A correlation in the Blume–Emery–Griffiths model on the kagome lattice

The infinite kagome lattice has sites A, B and C in each cell (x,y). The bonds are A–B, A–B(−1,0), A–C, A–C(0,−1), B–C, B–C(1,−1) and their translates, where a bare letter means cell 0. Each site has a spin σ = +1, 0 or −1. The Boltzmann weight has a factor 6^(σᵢσⱼ) · (1/3)^(σᵢ²σⱼ²) for each bond and (1/6)^(σᵢ²) for each site. Bound ⟨σᵢσⱼ⟩ on sites B and C, averaged over the lattice's symmetries, in any periodic Gibbs state.

Bounds are rounded outwards (lower ones down, upper ones up), and the gaps between them come from the printed numbers.

Averaging over lattice symmetries and reversing all spins keeps a state Gibbs. In a Gibbs state any finite set of free sites has Boltzmann probabilities given its boundary (the Dobrushin–Lanford–Ruelle equations), but the boundary's distribution is unknown. So any quantity's average lies between its least and greatest conditional mean, and terms that average to zero by symmetry may be added to it first. The tables give these conditional means, with one boundary state for each distinct row of means, and in each ⟨X⟩ is the wanted average.

Let site 0 = A be free, with the boundary 1 = B, 2 = B(−1,0), 3 = C, 4 = C(0,−1). Take X = (σ₀σ₁ + σ₀σ₂ + σ₀σ₃ + σ₀σ₄)/4, Y = σ₀², V = (σ₁² + σ₂² + σ₃² + σ₄²)/4 and W = (σ₁σ₃ + σ₂σ₄)/2. By symmetry ⟨Y⟩ = ⟨V⟩ and ⟨X⟩ = ⟨W⟩.
boundary | odds +:0:− | X | Y | V | W | X + (Y − V) + (3/4)(X − W)
++++ | 1679616:629856:1 | 0.727272 | 0.727273 | 1 | 1 | 0.249999
+++0 | 46656:34992:1 | 0.4286 | 0.5714 | 3/4 | 1/2 | 0.196
+++− | 1296:17496:1 | 0.0345 | 0.0690 | 1 | 0 | −0.871
++00 | 1296:1944:1 | 185/926 | 0.4002 | 1/2 | 0 | 0.2498
++0− | 36:972:1 | 35/4036 | 37/1009 | 3/4 | −1/2 | −0.323
++−− | 1:486:1 | 0 | 1/244 | 1 | −1 | −0.246
+0+0 | 1296:1944:1 | 185/926 | 0.400 | 1/2 | 1/2 | −0.125
+0+− | 36:972:1 | 35/4036 | 37/1009 | 3/4 | 1/2 | −1.073
+000 | 36:108:1 | 7/116 | 37/145 | 1/4 | 0 | 0.111
+00− | 1:54:1 | 0 | 1/28 | 1/2 | 0 | −0.464
+0−0 | 1:54:1 | 0 | 1/28 | 1/2 | −1/2 | −0.089
+−+− | 1:486:1 | 0 | 1/244 | 1 | 1 | −1.746
0000 | 1:6:1 | 0 | 1/4 | 0 | 0 | 1/4
X is least at ++−−, +00− and three other rows, so ⟨X⟩ ≥ 0. X + (Y − V) + (3/4)(X − W) is greatest at 0000, so ⟨X⟩ ≤ 1/4.

Let sites 0 = B(−1,0) and 1 = A be free, with the boundary 2 = A(−1,0), 3 = C(−1,0), 4 = C(0,−1), 5 = B, 6 = C. Take X = σ₀σ₁, Y = (σ₀² + σ₁²)/2 and V = (σ₂² + σ₃² + σ₄² + σ₅² + σ₆²)/5. By symmetry ⟨Y⟩ = ⟨V⟩.
boundary | X | Y | V | X − (1/8)(Y − V) | X + (3/4)(Y − V)
+++++ | 0.4923 | 0.6769 | 1 | 0.533 | 0.2500
++++0 | 0.372 | 0.581 | 4/5 | 0.399 | 0.208
++++− | 0.040 | 0.318 | 1 | 0.125 | −0.472
+++00 | 0.2491 | 0.4845 | 3/5 | 0.264 | 0.162
+++0− | 0.020 | 0.304 | 4/5 | 0.082 | −0.352
+++−− | 9×10⁻⁷ | 0.291 | 1 | 0.089 | −0.532
++0++ | 0.2758 | 0.4828 | 4/5 | 0.315 | 0.038
++0+0 | 0.181 | 0.387 | 3/5 | 0.208 | 0.021
++0+− | 0.0139 | 0.2183 | 4/5 | 0.087 | −0.422
++000 | 0.097 | 0.327 | 2/5 | 0.106 | 0.042
++00− | 0.0002 | 0.260 | 3/5 | 0.043 | −0.255
++0−− | −0.010 | 0.294 | 4/5 | 0.053 | −0.390
++−++ | 0.003 | 0.038 | 1 | 0.123 | −0.719
++−+0 | 0.001 | 0.036 | 4/5 | 0.097 | −0.572
++−+− | 7×10⁻⁵ | 0.036 | 1 | 0.121 | −0.723
++−00 | 0.0005 | 0.139 | 3/5 | 0.058 | −0.345
++−0− | 2×10⁻⁵ | 0.208 | 4/5 | 0.074 | −0.444
+0++0 | 0.2758 | 0.4828 | 3/5 | 0.290 | 0.188
+0++− | 0.028 | 0.229 | 4/5 | 0.099 | −0.400
+0+00 | 0.181 | 0.387 | 2/5 | 0.183 | 0.171
+0+0− | 0.0139 | 0.2183 | 3/5 | 0.062 | −0.272
+00+0 | 0.1164 | 0.2963 | 2/5 | 0.129 | 0.039
+00+− | 0.009 | 0.146 | 3/5 | 0.066 | −0.332
+0000 | 0.0619 | 0.2539 | 1/5 | 0.055 | 0.102
+000− | 0.0036 | 0.2120 | 2/5 | 0.0271 | −0.137
+0−+0 | 7/5645 | 0.036 | 3/5 | 0.072 | −0.422
+0−00 | 0.009 | 0.146 | 2/5 | 0.041 | −0.182
+−+00 | 0.0176 | 0.1530 | 3/5 | 0.073 | −0.318
+−0+− | 7/5645 | 0.036 | 4/5 | 0.097 | −0.572
+−000 | 35/4033 | 0.143 | 2/5 | 0.041 | −0.184
00+00 | 0.1164 | 0.2963 | 1/5 | 0.104 | 0.189
00000 | 35/577 | 145/577 | 0 | 0.029 | 0.249
X − (1/8)(Y − V) is least at +000−, so ⟨X⟩ ≥ 0.0271. X + (3/4)(Y − V) is greatest at +++++, so ⟨X⟩ ≤ 0.2500.

Using every such identity gives a linear program for the boundary states' probabilities. Each row below adds one set of free sites, which replaces any that it contains. Ill-conditioning stops the optimization short in row 5. Gaps are relative to |⟨σᵢσⱼ⟩|, which is 0.086 at the Monte Carlo estimate.
region added | unknowns | ⟨σᵢσⱼ⟩ ≥ | ⟨σᵢσⱼ⟩ ≤ | gap | time
each single site | 17 | 0.000 | 0.250 | 291% | <0.01 s
B(−1,0), A | 70 | 0.045 | 0.168 | 143% | 0.01 s
C(0,−1), B(−1,0), A | 76 | 0.052 | 0.168 | 135% | 0.02 s
A, B, A(1,0) | 272 | 0.052 | 0.149 | 113% | 0.1 s
A, C, B(−1,1), A(0,1) | 1,094 | 0.068 | 0.149 | 94% | 6 s
B(0,−1), C(0,−1), A(1,−1), A, B | 1,668 | 0.070 | 0.118 | 56% | 33 s
B(0,−1), C(0,−1), A(1,−1), C(1,−1), A, B | 1,146 | 0.070 | 0.118 | 56% | 13 s

In row 4, the range is [0.001, 0.406] from one region and its own symmetries alone, [0.045, 0.205] with identities between single sites and [0.052, 0.149] with those between pairs. With the weight 6^(σᵢσⱼ) changed to w^(σᵢσⱼ), row 4 gives [0.014, 0.016] at w = 5/2, [0.028, 0.041] at w = 4, [0.107, 0.844] at w = 10 and [0.213, 0.994] at w = 20.